The scattering length of the potential e^(−r) + 4r e^(−3r) in the s wave, bounded by its Born series

In the continuum in three dimensions, H = −∇² + g v(r) (ħ = 1, mass ½), with v(r) = e^(−r) + 4r e^(−3r). At zero energy and ℓ = 0 the radial function R approaches 1 − a/r. How tightly do N Born terms confine a at g = −0.67 and g = 3, and what changes with v multiplied by e^(−r)?

Bounds are rounded outwards (lower ones down, upper ones up), as is the limit on the eigenvalues x, but coefficients in formulas go to the nearest. Percentages, except shares of μ, come from the printed numbers.

Expand r R = Σ(−g)ⁿfₙ from the free solution f₀ = r. Later orders are bounded and solve −fₙ₊₁″ = v fₙ with fₙ₊₁(0) = 0. Then a = m₀g − m₁g² + m₂g³ − …, with mₙ = fₙ₊₁(∞).

v f₀ = r e^(−r) + 4r²e^(−3r)
f₁ = 62/27 − (2 + r)e^(−r) − (8/27 + 16r/27 + 4r²/9)e^(−3r)
m₀ = 62/27 ≈ 2.296296
v f₁ = 62e^(−r)/27 − (2 + r)e^(−2r) + 248r e^(−3r)/27 − (8/27 + 232r/27 + 40r²/9)e^(−4r) − (32r/27 + 64r²/27 + 16r³/9)e^(−6r)
f₂ = 21089/11664 − 62e^(−r)/27 + (3/4 + r/4)e^(−2r) − (496/729 + 248r/243)e^(−3r) + (169/432 + 22r/27 + 5r²/18)e^(−4r) + (20/729 + 74r/729 + 28r²/243 + 4r³/81)e^(−6r)
m₁ = 21089/11664 ≈ 1.808042
m₂ ≈ 1.576205, m₃ ≈ 1.395201, m₄ ≈ 1.238367, m₅ ≈ 1.099736, m₆ ≈ 0.9767238

These are moments of a positive measure μ on the eigenvalues x of the Birman–Schwinger kernel K = √v (−∇²)⁻¹ √v, and a = ∫ g dμ/(1 + gx). Here Tr K = 35/27 ≈ 1.2963 and Tr K² = 67/81 ≈ 0.82716, which exceeds each x², so 0 < x < 1/1.09. For g > −1.09, Jensen's inequality for dμ shows that (62g/27)/(1 + 21089g/26784) is below a for repulsion and above it for attraction. For x dμ it gives a ≤ 62g/27 − (21089g²/11664)/(1 + 0.871775g). For (1 − 1.09x)dμ, whose mean is (m₁ − 1.09m₂)/(m₀ − 1.09m₁) ≈ 0.276406, it gives a ≥ 0.465897g/(1 + 0.276406g) + 1.83040g/(1 + 100g/109). With m₀m₂ − m₁² ≈ 0.35042, m₀m₃ − m₁m₂ ≈ 0.35395 and m₁m₃ − m₂² ≈ 0.038159, the two-point Gauss rule sharpens the first formula to (62g/27 + 0.511398g²)/(1 + 1.01008g + 0.108897g²). Decimals are shown rounded, while these formulas, the Born sums and the bounds use unrounded ones. The tables use such rules for N moments, fixing nodes at the ends of the range as needed (Radau, Lobatto), and gaps are relative to a as found by direct integration.

At g = −0.67 the sector has no bound state, since 0.67 < 1.09:
N | Born sum | lower | upper | gap
1 | −1.539 | −4.00 | −1.53 | 70%
2 | −2.350 | −3.65 | −3.25 | 11%
3 | −2.824 | −3.566 | −3.489 | 2.2%
4 | −3.105 | −3.536 | −3.51744 | 0.53%
5 | −3.273 | −3.5193 | −3.518197 | 0.031%
6 | −3.372 | −3.518267 | −3.51822526 | 0.0012%
Direct integration (uncertified) gives −3.51822567, so the four-term sum misses by 12% and the Gauss rule by 0.022%.

At g = 3 the series diverges, its radius being below m₀/m₁ ≈ 1.270:
N | Born sum | lower | upper | gap
1 | 6.889 | 1.83 | 6.89 | 220%
2 | −9.383 | 2.04 | 2.56 | 23%
3 | 33.17 | 2.227 | 2.388 | 7.0%
4 | −79.84 | 2.2935 | 2.344 | 2.2%
5 | 221.1 | 2.2955 | 2.30030 | 0.21%
6 | −580.6 | 2.299458 | 2.30005 | 0.026%
7 | 1555 | 2.299470 | 2.2995010 | 0.0013%
Direct integration (uncertified) gives 2.2994981, so the upper bound has 88% of the slack at N = 4.

With v multiplied by e^(−r):
v f₀ = r e^(−2r) + 4r²e^(−4r)
f₁ = 11/32 − (1/4 + r/4)e^(−2r) − (3/32 + r/4 + r²/4)e^(−4r)
m₀ = 11/32 = 0.34375
v f₁ = 11e^(−2r)/32 − (1/4 − 9r/8)e^(−4r) − (3/32 + 5r/4 + 5r²/4)e^(−6r) − (3r/8 + r² + r³)e^(−8r)
f₂ = 3017/36864 − 11e^(−2r)/128 − (5/256 + 9r/128)e^(−4r) + (23/1152 + 25r/432 + 5r²/144)e^(−6r) + (15/4096 + 37r/2048 + 7r²/256 + r³/64)e^(−8r)
m₁ = 3017/36864 ≈ 0.08184136
m₂ ≈ 0.02129046, m₃ ≈ 0.005604528
Now Tr K = 3/8 = 0.375 and Tr K² = 2003/27648 ≈ 0.072446, so 0 < x < 1/3.7. For g > −3.7, 0.0566345g/(1 + 0.0749115g) + 0.287116g/(1 + 10g/37) ≤ a ≤ 11g/32 − (3017g²/36864)/(1 + 0.260143g). At g = −0.67 that is −0.274855 ≤ a ≤ −0.274806, around the integrated −0.27482628, a gap of 0.018% instead of 2.2%. The Gauss rule (11g/32 + 0.0201423g²)/(1 + 0.296680g + 0.00869881g²) gives a ≤ −0.27482614. Numerically, the largest x is 1/3.790 instead of 1/1.126, and its share of μ 89% instead of 87%.